Is the ground state in a magnetic field rotationally symmetric?

(a) A particle in the plane has H = −∇² − BL + B²r²/4 + v, with L its angular momentum, B = 1 and v = r²/2 − 4r. Let E(m) be its lowest energy with L = m. Without a field the ground state has m = 0. Prove or refute that it still has.
(b) As in (a), with B = 3.
(c) As in (a), with B = 6.

Bounds are rounded outwards (lower ones down, upper ones up). Differences and percentages come from the rounded numbers as printed.

(a) For ψ = rᵐe^(imθ)f(r) with m ≥ 0, f is a radial function in 2m + 2 dimensions with V = v + B²r²/4 − mB, and E(−m) = E(m) + 2mB.

For m = 5, V = 3r²/4 − 4r − 5. The state f = e^(−a²r²/2) has ⟨rⁿ⁺²⟩/⟨rⁿ⟩ = (n + 12)/(2a²) and ⟨r⟩ = 693√π/(512a), and kinetic energy 6a². So ⟨H⟩ = 6a² + 9/(2a²) − 693√π/(128a) − 5, which has a minimum near a = 0.676, and a = 2/3 gives E(5) ≤ 8/3 + 81/8 − 2079√π/256 − 5 < −6.60.

For m = 0, V = 3r²/4 − 4r. For real W(r), integrating ‖ψ′ + Wψ‖² by parts gives H = A†A + U, with A = d/dr + W and U = V + div W − W², where div W = W′ + W/r (it is enough to treat ψ that vanish near r = 0). As A†A ≥ 0, E(0) ≥ inf U, and a number lies under U if the difference can be written with no negative term. With W = ar, U = (3/4 − a²)r² − 4r + 2a, and inf U is largest near a = 0.134. For W = r/4,
  div W = 1/2 and W² = r²/16
  U = 11r²/16 − 4r + 1/2
  U + 16/3 = 11r²/16 − 4r + 35/6 = (11/16)(r − 32/11)² + 1/66 ≥ 0
so E(0) ≥ −16/3 > −5.34.

So the claim is false. Uncertified, the levels for m = 0 to 5 are −4.519, −5.323, −5.861, −6.229, −6.478 and −6.641. The proved E(0) − E(5) ≥ −5.34 + 6.6 = 1.26 is 59% of the numerical difference.

(b) For m = 5, V = 11r²/4 − 4r − 15. The state f = e^(−a²r²/2) has ⟨rⁿ⁺²⟩/⟨rⁿ⟩ = (n + 12)/(2a²) and ⟨r⟩ = 693√π/(512a), and kinetic energy 6a². So ⟨H⟩ = 6a² + 33/(2a²) − 693√π/(128a) − 15, which has a minimum near a = 1.16, and a = 6/5 gives E(5) ≤ 216/25 + 275/24 − 1155√π/256 − 15 < −2.89.

For m = 0, V = 11r²/4 − 4r. With W = ar, U = (11/4 − a²)r² − 4r + 2a, and inf U is largest near a = 0.914. For W = r,
  div W = 2 and W² = r²
  U = 7r²/4 − 4r + 2
  U + 2/7 = 7r²/4 − 4r + 16/7 = (7/4)(r − 8/7)² ≥ 0
so E(0) ≥ −2/7 > −0.29.

So the claim is false. Uncertified, the levels for m = 0 to 5 are 0.177, −0.891, −1.606, −2.148, −2.582 and −2.942. The proved E(0) − E(5) ≥ −0.29 + 2.89 = 2.6 is 83% of the numerical difference.

(c) For m = 5, V = 19r²/2 − 4r − 30. The state f = e^(−a²r²/2) has ⟨rⁿ⁺²⟩/⟨rⁿ⟩ = (n + 12)/(2a²) and ⟨r⟩ = 693√π/(512a), and kinetic energy 6a². So ⟨H⟩ = 6a² + 57/a² − 693√π/(128a) − 30, which has a minimum near a = 1.69, and a = 5/3 gives E(5) ≤ 50/3 + 513/25 − 2079√π/640 − 30 < 1.43.

For m = 0, V = 19r²/2 − 4r. With W = ar, U = (19/2 − a²)r² − 4r + 2a, and inf U is largest near a = 2.52. For W = 5r/2,
  div W = 5 and W² = 25r²/4
  U = 13r²/4 − 4r + 5
  U − 15/4 = 13r²/4 − 4r + 5/4 = (13/4)(r − 8/13)² + 1/52 ≥ 0
so E(0) ≥ 15/4 = 3.75.

So the claim is false. Uncertified, the levels for m = 0 to 5 are 4.051, 3.198, 2.603, 2.136, 1.747 and 1.415. The proved E(0) − E(5) ≥ 3.75 − 1.43 = 2.32 is 88% of the numerical difference.